Exactly solvable pieces for the SU(3) Heisenberg model on a six-coordinated trigonal net, J = (1, 3/4)

SU(3) spins, each with three colours, sit on an infinite six-coordinated trigonal net. Its 3D cell has three sites (A1 to A3), and A1(1,0,0) is A1 shifted by (1,0,0) cells. Each cell's nine bonds form two symmetry classes:
class 1, J₁ = 1: A1–A1(1,0,0), A2–A2(0,0,1), A3–A3(0,1,0) (making chains)
class 2, J₂ = 3/4: A1–A2, A1–A2(−1,0,1), A1–A3, A1–A3(−1,1,0), A2–A3, A2–A3(0,1,−1) (making sheets)
H = Σ J Pᵢⱼ counts each bond once, and Pᵢⱼ swaps two sites' colours. Bound the ground-state energy per site, e.

Decimal bounds are rounded outwards (lower ones down, upper ones up). Gaps and percentages come from the printed numbers.

Let pₖ be the mean of ⟨P⟩ over class k. The classes have 1 and 2 bonds per site, so e = p₁ + (3/2)p₂. An operator inequality on a small piece, averaged over its symmetry copies, constrains p₁ and p₂ in any state. Minimizing e under such constraints gives a lower bound. A piece's sites are numbered as listed. The sum C of all swaps within a set equals Σ (column − row) over the boxes of its Young diagram, which has at most three rows, and subsets' diagrams combine by the Littlewood–Richardson rule. Diagrams are given by row lengths, in the order of the C terms.

Single bonds allow −1 ≤ p₁, p₂ ≤ 1, so e ≥ −5/2, with the optimum p = (−1, −1).

Stars.
(a) On the four-arm star {A1, A2, A3, A1(1,0,0), A1(−1,0,0)}, P₁₂+P₁₃+P₁₄+P₁₅ = C(1…5) − C(2…5) has minimum −2, at [2,2,1] [2,2] (C = −2, 0) and [3,1,1] [3,1] (C = 0, 2), and next −1, at [4,1] [4] (C = 5, 6). Its bonds 1–4, 1–5 (class 1) and 1–2, 1–3 (class 2) give 2p₁ + 2p₂ ≥ −2, which the last optimum's −4 violates.
(b) On the six-arm star {A1, A2, A3, A1(1,0,0), A1(−1,0,0), A2(−1,0,1), A3(−1,1,0)}, P₁₂+P₁₃+P₁₄+P₁₅+P₁₆+P₁₇ = C(1…7) − C(2…7) has minimum −2, at [3,3,1] [3,3] (C = 1, 3), [4,2,1] [4,2] (C = 3, 5) and [5,1,1] [5,1] (C = 7, 9), and next −1. Its bonds 1–4, 1–5 (class 1) and 1–2, 1–3, 1–6, 1–7 (class 2) give 2p₁ + 4p₂ ≥ −2, which the last optimum's −6 violates.
By (a) and (b), e = (1/4)(2p₁ + 2p₂) + (1/4)(2p₁ + 4p₂) ≥ −1/2 − 1/2 = −1, now at p = (−1, 0).

Simplices gain nothing, as p = (−1, 0) still satisfies the one inequality kept for these pieces: 3p₂ ≥ −3, from equal weights on the triangle {A1, A2, A3}.

Complete multipartite pieces.
(c) On the square {A1, A2(−1,0,0), A1(−1,0,0), A2(−1,0,1)} (opposite corners first), P₁₃+P₁₄+P₂₃+P₂₄ = C(1…4) − C(3,4) − C(1,2) has minimum −2, at [2,1,1] [2] [1,1] (C = −2, 1, −1) and [2,2] [2] [2] (C = 0, 1, 1), up to swapping like groups of sites, and next 0, for example at [2,1,1] [1,1] [1,1] (C = −2, −1, −1). Its bonds 1–3, 2–4 (class 1) and 1–4, 2–3 (class 2) give 2p₁ + 2p₂ ≥ −2, which the last optimum's −2 just meets.
They gain nothing, as p = (−1, 0) still satisfies the one inequality kept for these pieces.

Pieces with weighted inner bonds gain nothing, as p = (−1, 0) still satisfies all 5 inequalities kept for these pieces, which aren't listed here.

Trial states give upper bounds.
A group of n sites, antisymmetrized in n colours, has P = −1 inside. Between groups of n and m sites with s colours in common, ⟨P⟩ = s/(nm).
Colour {A1, A2, A3} with 1,2,3, and repeat in every cell. Then p₁ = 1/3 and p₂ = (3 × (−1) + 3 × 1/3)/6 = −1/3, so e ≤ −1/6 < −0.1666.
Random colours have e = 5/6, and the trial state gains 1 on that.

Each row keeps the pieces above it, except in the last column. Gaps run from the exact fractions above to the −1/6 of the trial state, relative to that gain.
pieces added | inequalities kept for these pieces (the strongest for each left side) | e ≥ | gap | e ≥ from these and single bonds
single bonds | 4 | −2.5000 | 233% | −2.5000
stars | 6 | −1.0000 | 83% | −1.0000
simplices | 1 | −1.0000 | 83% | −2.5000
complete multipartite pieces | 1 | −1.0000 | 83% | −1.5000
pieces with weighted inner bonds | 5 | −1.0000 | 83% | −2.5000
The last column also rests on:
  for complete multipartite pieces, e = (1/2)p₂ + (1/2)(2p₁ + 2p₂) ≥ −1/2 − 1 = −3/2
Of the inequalities kept in all rows together, nine aren't printed above, as no bound in the table needs them.

So −1.0000 ≤ e ≤ −0.1666. The trial state leaves slack 2 in (a) and 4/3 in (b). Multiplied by 1/4 and 1/4, that is 60% and 40% of the gap of 5/6. With e ≤ −1/6, single bonds and the lettered inequalities force p₂ ≤ 0.556.

With unweighted pieces alone, the bound depends on the number of colours as follows:
colours | inequalities that decide | e ≥
2 | 2p₁ + 2p₂ ≥ −1 (four-arm star); 2p₁ + 4p₂ ≥ −1 (six-arm star) | −1/2
3 | 2p₁ + 2p₂ ≥ −2 (four-arm star); 2p₁ + 4p₂ ≥ −2 (six-arm star) | −1
4 | p₁ ≥ −1 (bond); 2p₁ + 4p₂ ≥ −3 (six-arm star) | −11/8
5 | p₁ ≥ −1 (bond); 2p₁ + 4p₂ ≥ −4 (six-arm star) | −7/4
6 | p₁ ≥ −1 (bond); 2p₁ + 4p₂ ≥ −5 (six-arm star) | −17/8
8 | p₁ ≥ −1 (bond); p₂ ≥ −1 (bond) | −5/2